Bounding an observable with 2-RDM conditions: 6 electrons in 6 orbitals of the molecule S=C1CCN1

The molecule C₃H₅NS (SMILES S=C1CCN1, with its heavy atoms numbered from the left). Bond lengths in Å: S–C2 1.62; C2–N 1.35; N–H10 1.01. We keep 6 electrons in 6 localized RHF/6-31G orbitals, and freeze the other 40. Filled in the mean field: 1 = σ(N–H10), 2 = σ(S–C2), 3 = π(S–C2). Empty: 4 = π*(S–C2–N), 5 = σ*(S–C2), 6 = σ*(N–H10).

H = Σ h_pq E_pq + ½ Σ (pq|rs)(E_pq E_rs − δ_qr E_ps), where E_pq = a_p†a_q + b_p†b_q, and a and b annihilate up and down electrons. Our bounds are for this finite model, defined by these rounded integrals, with h_pq = h_qp, (pq|rs) = (qp|rs) = (rs|pq) and all others zero. Repulsion integrals under 2 were replaced by their mean field. All energies are in millihartree.
h11 = −2548, h22 = −2837, h33 = −1988, h44 = −1926, h55 = −1738, h66 = −1449, h12 = −2, h15 = −2, h16 = −157, h25 = 116, h26 = 4, h34 = 141, h56 = 16
(11|11) = 774, (11|22) = 239, (11|33) = 198, (11|44) = 311, (11|55) = 220, (11|66) = 687, (22|22) = 675, (22|33) = 426, (22|44) = 458, (22|55) = 560, (22|66) = 226, (33|33) = 409, (33|44) = 353, (33|55) = 408, (33|66) = 189, (44|44) = 469, (44|55) = 420, (44|66) = 289, (55|55) = 521, (55|66) = 209, (66|66) = 679
(14|14) = 12, (16|16) = 168, (23|23) = 42, (24|24) = 29, (25|25) = 126, (34|34) = 86, (35|35) = 22, (45|45) = 28, (46|46) = 6
(11|12) = −2, (11|15) = 10, (11|16) = 69, (11|25) = −34, (11|26) = 5, (11|34) = −52, (11|56) = 5, (22|12) = −2, (22|15) = −2, (22|16) = 27, (22|25) = −76, (22|26) = −7, (22|34) = −47, (22|56) = 6, (33|12) = −2, (33|15) = −2, (33|16) = 17, (33|25) = 20, (33|26) = −3, (33|34) = 34, (33|56) = 2, (44|15) = −2, (44|16) = 58, (44|25) = −86, (44|26) = −2, (44|34) = −78, (44|56) = 5, (55|12) = −2, (55|15) = −3, (55|16) = 25, (55|25) = −40, (55|26) = −5, (55|34) = −14, (55|56) = 5, (66|12) = −2, (66|15) = 9, (66|16) = 11, (66|25) = −31, (66|26) = 5, (66|34) = −46, (66|56) = 4
(13|14) = −3, (13|46) = −2, (14|23) = 3, (14|24) = −3, (14|36) = −2, (14|45) = 2, (14|46) = 8, (16|25) = −11, (16|34) = −16, (16|56) = 4, (23|24) = −20, (23|35) = 10, (23|45) = 29, (24|35) = 14, (24|45) = −22, (25|26) = 2, (25|34) = 79, (25|56) = −3

We want two-sided bounds on A = E43, the one-electron density matrix element between π(S–C2) and π*(S–C2–N), in the lowest singlet. Which conditions matter for it? The variational 2-RDM (two-electron reduced density matrix) lower bound, or bootstrap, is a semidefinite program. Its unknowns are the one- and two-body moments (expectation values), and it minimizes ⟨H⟩ under conditions that the true state meets. The moments that it finds, the minimizer, need not be those of any state. They can be taken real, and averaged over spin rotations and the changes of orbitals' signs that leave H unchanged. We start with the sum rules ⟨N⟩ = 6, ⟨E_pq N⟩ = 6⟨E_pq⟩ and ⟨S²⟩ = 0, and with ⟨O†O⟩ ≥ 0 for every O that removes two electrons (the P condition), adds two (Q) or moves one (G). To bound A, we minimize ⟨A⟩ or ⟨−A⟩ instead, with the ceiling ⟨H⟩ ≤ −9567.19, which is just above the energy of the trial state. At each step we try further conditions, going on to larger ones, up to a limit, if none gains much. We shortlist them by their results, and from that list keep the cheapest that narrows the range at least two thirds as much as the best. Tables also give the gain in the energy bound.

For orbital 1, say, α1 = a1†a1, β1 = b1†b1, α1′ = 1 − α1, n1 = E11, m1 = 2 − n1, S1 is its spin, and z1, s1 and d1 project on zero, single and double occupation. A configuration lists the number of electrons in each orbital. We compare with a trial state, here the lowest singlet eigenvector, at −9567.197. Its main configurations, with their weights rounded down, are 222000 96.0%, 220200 1.2%, 211110 0.94%, 022002 0.65%, 221100 0.55%, 202020 0.33%. Numbers are computed in floating point unless they are called proved. Proved bounds are rounded outwards. Unproved energies and gains can be off by 1 in their last digit, as we round them so that they add up. Working uses the printed numbers, an expectation value given without working uses the unrounded moments, and a 0 may be a small number rounded.

The trial state has ⟨A⟩ = −0.0919. Adding λA to H, made Hermitian, would change its energy by λ⟨A⟩ − ½χλ² to second order, with χ = 2.15 per hartree. So actual states with a small extra energy g can shift ⟨A⟩ by about √(2χg). P, Q and G bound the energy by −9568.794, which is g = 1.604 below the ceiling, and that suggests a range of ±0.0830. Diagonalizing H + λA for all λ shows that actual singlet states within that g shift it by −0.0813 and +0.0847 at most.

Step 1. The range is −0.1745 to −0.0087, a width of 0.1658. We always look at the end that is further from the trial state's value. Here that is the upper end, the minimizer of ⟨−A⟩. We show a few of the moments, rounded, in units of 10⁻⁵. We mostly pick ones that differ a lot from the trial state's, or that A or a test below depends on.
moment | meaning | trial state | minimizer
z1 | σ(N–H10) empty | 686 | 724
m1m3 | holes in σ(N–H10) times holes in π(S–C2) | 104 | 2059
m1n4 | holes in σ(N–H10) times electrons in π*(S–C2–N) | 115 | 2164
S1·S4 | spin correlation of σ(N–H10) and π*(S–C2–N) | 6 | 72
E43 | an electron from π(S–C2) to π*(S–C2–N) | −9190 | −871
E52m3 | an electron from σ(S–C2) to σ*(S–C2), times holes in π(S–C2) | 1382 | 557
E52E43 | electrons from σ(S–C2) to σ*(S–C2) and from π(S–C2) to π*(S–C2–N) | −18170 | −18623
Against the trial state, the minimizer changes the terms of H that move no electrons by −2.76. Among the others, it saves most on moving two electrons from σ(S–C2) and π(S–C2) to π*(S–C2–N) and σ*(S–C2) (−0.62), then a pair from σ(S–C2) to σ*(S–C2) (−0.62), then a pair from σ(S–C2) to π*(S–C2–N) (−0.48).
With K = n4 + n5 + n6 electrons excited, ⟨K(K − 1)⟩/⟨K⟩ would be 1 for double excitations alone. It is 0.97 in the trial state and 1.82 in the minimizer, whose excitations come in larger bunches.

In the first two steps we search separately for broken equations ⟨[H, E_pq]⟩ = 0, and may reserve a numbered test for one of them, even if other kinds of test promise more. To find the other numbered tests, we scan thousands of simple inequalities at the minimizer, and pick a few that it breaks, favouring short ones with a large estimated gain.

(1) An eigenstate's energy doesn't change to first order when π*(S–C2–N) is rotated into π(S–C2), so ⟨[H, E34]⟩ = 0. We write out the commutator's largest terms, with the moments as plain numbers, and add the others last.
⟨[H, E34]⟩ = ⟨112 E43² + 106 E52E43 − 469 E43 + 106 E52E34 − 56 m3n4 + 78 n4 − 156 d4 + …⟩ = 112(−0.20393) + 106(−0.18623) − 469(−0.00871) + 106(0.03087) − 56(0.05814) + 78(0.03411) − 156(0.01326) + 2.032 ≈ −35.855, which is impossible.

(2) The spin of π*(S–C2–N) can couple to σ(N–H10) only while that holds one electron, and S1·S4 is −¾ in a singlet and ¼ in a triplet. So S1·S4 ≤ ¼ s1.
⟨¼ s1 − S1·S4⟩ = ¼(22) − 72 = −66.5, which is impossible. The trial state gives 6.

(3) X = β4 + β6 − α1′ takes integer values, so X(X − 1) ≥ 0.
⟨½X(X − 1)⟩ = ⟨α1′ − α1′β4 − α1′β6 + β4β6⟩ = 736 − 565 − 714 + 467 = −76, which is impossible. The trial state gives 18.6.

Erdahl's T1 condition is ⟨O†O + OO†⟩ ≥ 0 for any sum O of products of three annihilators. The three-body terms cancel. Braces limit O to some orbitals. Three sets in braces give the orbitals for each of O's three factors. Doublet or quartet limits O to that spin. We can ask that a few orbitals have a positive reduced density matrix, with only the electron numbers and spins that the other orbitals can complete. Its higher moments are new unknowns, shared with any other condition on those orbitals. The Brillouin conditions are ⟨[H, E_pq]⟩ = 0, which holds in any eigenstate.
A condition's cost is its number of Lagrange multipliers: one for an equation or inequality, and r(r + 1)/2 for each spin block with r rows, which makes 2034 for P, Q and G.
To search for good orbitals for a type of condition, we estimate the gains of many choices for the end that we look at, solve with up to three of the most promising, and list the best for that end. Other candidates may just take the orbitals of a numbered test. In all we solve with 17 conditions, and list 9.
condition | cost | energy gain | least ⟨A⟩ | greatest ⟨A⟩ | width
(1) alone | 1 | 0.000 | −0.1302 | −0.0548 | 0.0754
(2) alone | 1 | 0.014 | −0.1742 | −0.0091 | 0.1651
(3) alone | 1 | 0.029 | −0.1739 | −0.0095 | 0.1644
Brillouin conditions | 15 | 0.000 | −0.1186 | −0.0682 | 0.0504
density matrix of {1,4} | 15 | 0.014 | −0.1742 | −0.0091 | 0.1651
T1 on {1,4,6} | 37 | 0.176 | −0.1694 | −0.0128 | 0.1566
T1 on {1,6}{1,6}{3,4} | 39 | 0.407 | −0.1635 | −0.0201 | 0.1434
quartet T1 on {2,3,4,5,6} | 55 | 0.174 | −0.1704 | −0.0137 | 0.1567
(3) for every choice of orbitals | 60 | 0.056 | −0.1731 | −0.0103 | 0.1628
The Brillouin conditions close 0% of the energy gap, but 70% of the range. We keep (1) alone.

Step 2. We look at the lower end, the minimizer of ⟨A⟩. The unit is now 10⁻⁴.
moment | meaning | trial state | minimizer
m3 | holes in π(S–C2) | 428 | 657
E43 | an electron from π(S–C2) to π*(S–C2–N) | −919 | −1302
E52 | an electron from σ(S–C2) to σ*(S–C2) | 280 | 739
E43² | a pair from π(S–C2) to π*(S–C2–N) | −2248 | −2748
E31E64 | electrons from σ(N–H10) to π(S–C2) and from π*(S–C2–N) to σ*(N–H10) | 50 | 155
⟨K(K − 1)⟩/⟨K⟩ is 1.42, against 0.97 in the trial state.

(4) An eigenstate's energy doesn't change to first order when σ*(S–C2) is rotated into σ(S–C2), so ⟨[H, E25]⟩ = 0.
⟨[H, E25]⟩ = ⟨−1182 E52 − 273 E43 + 150 n4 − 33 E52E43 − 36 E52² − 4 + 30 m3 + …⟩ = −1182(0.0739) − 273(−0.1302) + 150(0.0653) − 33(−0.1994) − 36(−0.123) − 4 + 30(0.0657) + (−10.24) ≈ −43.27, which is impossible.

T2 is like T1, but for products of a creator followed by two annihilators.
(5) This tests the amplitude for moving two electrons from σ(N–H10) and π*(S–C2–N) to π(S–C2) and σ*(N–H10) with the T2 operators u = b1†a1a6 and v = b3†a1a4, writing (u,v) for ⟨u†v + vu†⟩.
(u,u) = ⟨α1β1′α6 + α1′β1α6′⟩ = ⟨α1′ − α1′β1′ − α1′α6 + β1′α6⟩ = 76 − 74 − 75 + 73 = 0
(v,v) = ⟨α1β3′α4 + α1′β3α4′⟩ = ⟨α1′ − α1′β3′ − α1′α4 + β3′α4⟩ = 76 − 50 − 48 + 222 = 200
(u,v) = ⟨−a6†b3†b1a4⟩ = −38
For O = 8u + v, (O,O) = 64(0) + 200 + 16(−38) = −408, which is impossible. The trial state gives 127.

T2′ extends T2 by letting each of its two squares add its own single annihilators, on any of the same orbitals, to O. A triangle inequality says that the probabilities of an occupation pattern on three spin orbitals and of its opposite have a nonnegative sum.
We solve with 11 conditions, and list 7.
condition | cost | energy gain | least ⟨A⟩ | greatest ⟨A⟩ | width
(4) alone | 1 | 0.000 | −0.1191 | −0.0675 | 0.0516
(5) with any coefficients | 3 | 0.118 | −0.1282 | −0.0556 | 0.0726
Brillouin conditions | 15 | 0.000 | −0.1186 | −0.0682 | 0.0504
T2′ on {3,4}†{1,6}{1,6} | 139 | 0.154 | −0.1274 | −0.0560 | 0.0714
T2 on {2,4,5}†{3}{3,4,5} | 141 | 0.078 | −0.1282 | −0.0556 | 0.0726
T1 on {2,3,4,5} | 220 | 0.760 | −0.1201 | −0.0662 | 0.0539
all triangle inequalities | 440 | 0.176 | −0.1286 | −0.0570 | 0.0716
We keep (4) alone.

Step 3. We look at the lower end, the minimizer of ⟨A⟩. The unit is now 10⁻⁵.
moment | meaning | trial state | minimizer
m3 | holes in π(S–C2) | 4275 | 7285
m1m3 | holes in σ(N–H10) times holes in π(S–C2) | 104 | 1860
E43 | an electron from π(S–C2) to π*(S–C2–N) | −9190 | −11910
E43² | a pair from π(S–C2) to π*(S–C2–N) | −22483 | −30318
E31E64 | electrons from σ(N–H10) to π(S–C2) and from π*(S–C2–N) to σ*(N–H10) | 504 | 1761
⟨K(K − 1)⟩/⟨K⟩ is 1.41, against 0.97 in the trial state.

(6) X = β3′ + α6 − α1′ takes integer values, so X(X − 1) ≥ 0.
⟨½X(X − 1)⟩ = ⟨α1′ − α1′β3′ − α1′α6 + β3′α6⟩ = 770 − 487 − 764 + 424 = −57, which is impossible. The trial state gives 3.3.

(7) This tests the amplitude for moving two electrons from σ(N–H10) and π*(S–C2–N) to π(S–C2) and σ*(N–H10) with the T2 operators u = b1†a1a6, v = b2†a1a6 and w = b3†a1a4.
(u,u) = ⟨α1β1′α6 + α1′β1α6′⟩ = ⟨α1′ − α1′β1′ − α1′α6 + β1′α6⟩ = 770 − 744 − 764 + 736 = −2, which is already impossible
(v,v) = ⟨α1β2′α6 + α1′β2α6′⟩ = ⟨α1′ − α1′β2′ − α1′α6 + β2′α6⟩ = 770 − 105 − 764 + 118 = 19
(w,w) = ⟨α1β3′α4 + α1′β3α4′⟩ = ⟨α1′ − α1′β3′ − α1′α4 + β3′α4⟩ = 770 − 487 − 463 + 2673 = 2493
(u,v) = ⟨b2†b1α1′ − b2†b1α6⟩ = 18 − 7 = 11
(u,w) = ⟨−a6†b3†b1a4⟩ = −434
(v,w) = ⟨−a6†b3†b2a4⟩ = 14
For O = 8u − v + w, (O,O) = 64(−2) + 19 + 2493 − 16(11) + 16(−434) − 2(14) = −4764, which is impossible. The trial state gives 1260.

The stability condition is ⟨[O†, [H, O]]⟩ ≥ 0 for every combination O of the E_pq, which keeps N and S and so can't lower the energy.
We solve with 17 conditions, and list 10.
condition | cost | energy gain | least ⟨A⟩ | greatest ⟨A⟩ | width
(7) alone | 1 | 0.103 | −0.1177 | −0.0678 | 0.0499
(6) alone | 1 | 0.045 | −0.1186 | −0.0676 | 0.0510
Brillouin conditions | 15 | 0.000 | −0.1186 | −0.0682 | 0.0504
T2 on {1,4} | 39 | 0.013 | −0.1190 | −0.0676 | 0.0514
(6) for every choice of orbitals | 60 | 0.045 | −0.1185 | −0.0678 | 0.0507
T2′ on {1,4} | 81 | 0.013 | −0.1190 | −0.0676 | 0.0514
T2 on {1,2,3}†{1}{4,6} | 99 | 0.217 | −0.1165 | −0.0687 | 0.0478
T1 on {2,3,4,5} | 220 | 0.760 | −0.1116 | −0.0753 | 0.0363
all triangle inequalities | 440 | 0.176 | −0.1181 | −0.0689 | 0.0492
stability condition | 666 | 0.000 | −0.1191 | −0.0675 | 0.0516
The Brillouin conditions close 0% of the energy gap, and 2% of the range. We keep T1 on {2,3,4,5}.

Step 4. We look at the lower end, the minimizer of ⟨A⟩. The unit is now 10⁻⁴.
moment | meaning | trial state | minimizer
m3 | holes in π(S–C2) | 428 | 624
S1·S3 | spin correlation of σ(N–H10) and π(S–C2) | −1 | −12
S1·S4 | spin correlation of σ(N–H10) and π*(S–C2–N) | 1 | 14
E43 | an electron from π(S–C2) to π*(S–C2–N) | −919 | −1116
E43² | a pair from π(S–C2) to π*(S–C2–N) | −2248 | −2827
⟨K(K − 1)⟩/⟨K⟩ is 1.43, against 0.97 in the trial state.

(8) W = S1·S3 − S1·S4 vanishes unless σ(N–H10) has an unpaired electron. If only orbital 3 has one too, W ≥ −¾, and if only 4 has, W ≥ −¼. If both have, W is 0 in the quartet and ±½√3 in the doublets. So, rounding down, W ≥ −⅞ s1.
⟨⅞ s1 + S1·S3 − S1·S4⟩ = ⅞(6) + (−12) − 14 = −20.75, which is impossible. The trial state gives 2.8.

(9) The spin of σ(N–H10) can't pair fully with π(S–C2) and σ*(N–H10) at once. They have spin j ≤ 1, and its product with a spin ½ is at least −(j + 1)/2. So S1·(S3 + S6) ≥ −s1.
⟨s1 + S1·S3 + S1·S6⟩ = 6 + (−12) + (−5) = −11, which is impossible. The trial state gives 0.7.

We solve with 23 conditions, and list 10. From a long list like this one we also drop some at random, but never the best of all for that end.
condition | cost | energy gain | least ⟨A⟩ | greatest ⟨A⟩ | width
(9) alone | 1 | 0.016 | −0.1114 | −0.0755 | 0.0359
(8) alone | 1 | 0.017 | −0.1114 | −0.0755 | 0.0359
Brillouin conditions | 15 | 0.002 | −0.1111 | −0.0758 | 0.0353
density matrix of {1,3,6} | 105 | 0.255 | −0.1086 | −0.0781 | 0.0305
(8) for every choice of orbitals | 120 | 0.028 | −0.1113 | −0.0756 | 0.0357
density matrices of {1,3,6}, {1,4,6} and {3,4,6} | 315 | 0.320 | −0.1078 | −0.0792 | 0.0286
density matrix of {1,3,4,6} | 860 | 0.375 | −0.1068 | −0.0797 | 0.0271
T1 on {1,2,3,4,6} | 875 | 0.378 | −0.1067 | −0.0798 | 0.0269
quartet T2 on {1,3,6}†{1,3,4,5}{2,3,4,5,6} | 903 | 0.387 | −0.1067 | −0.0798 | 0.0269
all of T1 | 2695 | 0.483 | −0.1050 | −0.0813 | 0.0237
We keep the density matrix of {1,3,4,6}.

Step 5. We look at the lower end, the minimizer of ⟨A⟩. The unit is now 10⁻⁵.
moment | meaning | trial state | minimizer
m3 | holes in π(S–C2) | 4275 | 5707
n4 | electrons in π*(S–C2–N) | 4264 | 5692
m2n5 | holes in σ(S–C2) times electrons in σ*(S–C2) | 2411 | 2601
E43 | an electron from π(S–C2) to π*(S–C2–N) | −9190 | −10683
E43² | a pair from π(S–C2) to π*(S–C2–N) | −22483 | −26920

(10) This tests the amplitude for moving an electron from σ(S–C2) to σ*(N–H10) with the T1 operators u = a1a4a6, v = a2a4a5 and w = a1a2a4.
(u,u) = ⟨α1α4α6 + α1′α4′α6′⟩ = ⟨α1′ − α1′α4 − α1′α6 + α4α6⟩ = 0
(v,v) = ⟨α2α4α5 + α2′α4′α5′⟩ = ⟨α2′ − α2′α4 − α2′α5 + α4α5⟩ = 0
(w,w) = ⟨α1α2α4 + α1′α2′α4′⟩ = ⟨α4 + α1′α2′ − α1′α4 − α2′α4⟩ = 2659
(u,v) = ⟨a1†a6†a5a2⟩ = −2
(u,w) = ⟨a6†a2α1′ − a6†a2α4⟩ = 106
(v,w) = ⟨−a5†a1α2′ + a5†a1α4⟩ = 53
For O = 20u + 14v − w, (O,O) = 400(0) + 196(0) + 2659 + 560(−2) − 40(106) − 28(53) = −4185, which is impossible. The trial state gives 1560.

We solve with 29 conditions, and list 10.
condition | cost | energy gain | least ⟨A⟩ | greatest ⟨A⟩ | width
Brillouin conditions | 15 | 0.009 | −0.1063 | −0.0802 | 0.0261
T1 on {4}{1,2}{2,5,6} | 81 | 0.017 | −0.1066 | −0.0800 | 0.0266
T2′ on {1,5,6} | 606 | 0.011 | −0.1067 | −0.0799 | 0.0268
T1 on {2,4}{1,2,5}{1,2,3,6} | 735 | 0.058 | −0.1059 | −0.0806 | 0.0253
T2 on {2,3,4,5}†{2,3,5}{3,4,5} | 1896 | 0.022 | −0.1063 | −0.0799 | 0.0264
all of T1 | 2695 | 0.129 | −0.1046 | −0.0817 | 0.0229
quartet T2 on {1,2,3,4,5}†{1,3,4,5,6}{2,3,4,5,6} | 2850 | 0.124 | −0.1046 | −0.0815 | 0.0231
T2 on {1,2,3,4,5}†{2,3,6}{2,4,5} | 4475 | 0.071 | −0.1055 | −0.0807 | 0.0248
T2′ on {2,3,4,5}†{1,2,4,5}{2,3,5,6} | 9128 | 0.131 | −0.1041 | −0.0815 | 0.0226
T2′ on {1,2,3,4,6} | 10455 | 0.082 | −0.1054 | −0.0809 | 0.0245
We keep all of T1.

Step 6. We look at the lower end, the minimizer of ⟨A⟩. The unit is now 10⁻⁴.
moment | meaning | trial state | minimizer
m3 | holes in π(S–C2) | 428 | 547
n4 | electrons in π*(S–C2–N) | 426 | 545
E43 | an electron from π(S–C2) to π*(S–C2–N) | −919 | −1046
E43² | a pair from π(S–C2) to π*(S–C2–N) | −2248 | −2625
E52E43 | electrons from σ(S–C2) to σ*(S–C2) and from π(S–C2) to π*(S–C2–N) | −1817 | −1897

We solve with 14 conditions, and list 9.
condition | cost | energy gain | least ⟨A⟩ | greatest ⟨A⟩ | width
Brillouin conditions | 15 | 0.000 | −0.1043 | −0.0820 | 0.0223
density matrices of {1,2,3}, {1,2,4}, {1,2,5} and {1,2,6} | 420 | 0.002 | −0.1045 | −0.0817 | 0.0228
all triangle inequalities | 440 | 0.000 | −0.1046 | −0.0817 | 0.0229
T1 on {1,2,3,4,5} | 875 | 0.000 | −0.1046 | −0.0817 | 0.0229
T2 on {2,4,5}†{2,3,4}{3,4,5} | 1074 | 0.000 | −0.1045 | −0.0817 | 0.0228
T2′ on {2,3,4,5}†{2,4}{2,3,4,5} | 1806 | 0.020 | −0.1038 | −0.0818 | 0.0220
T2 on {1,2,3,4,5,6}†{2,3}{3,4,5} | 2676 | 0.001 | −0.1045 | −0.0817 | 0.0228
T2 on {2,3,4,5,6}†{2,3,4}{2,3,4,5,6} | 6600 | 0.015 | −0.1040 | −0.0818 | 0.0222
T2′ on {1,2,3,4,5,6}†{3,5}{1,2,3,4,5,6} | 10263 | 0.142 | −0.1002 | −0.0828 | 0.0174
We keep T2′ on {1,2,3,4,5,6}†{3,5}{1,2,3,4,5,6}.

For comparison, we add whole conditions to P, Q and G in place of ours.
condition | cost | energy gap | width | width with the Brillouin conditions too
all of T1 | 2695 | 0.354 | 0.0788 | 0.0231
all of T2′ | 30201 | 0.039 | 0.0283 | 0.0082

For the conditions that we kept, the Lagrange multipliers write A and −A as constants plus terms with nonnegative expectation values (sum-of-squares certificates, too long to print). Rounding them and the trial state, checking in exact arithmetic and rounding the result outwards proves −0.1002 ≤ ⟨A⟩ ≤ −0.0828.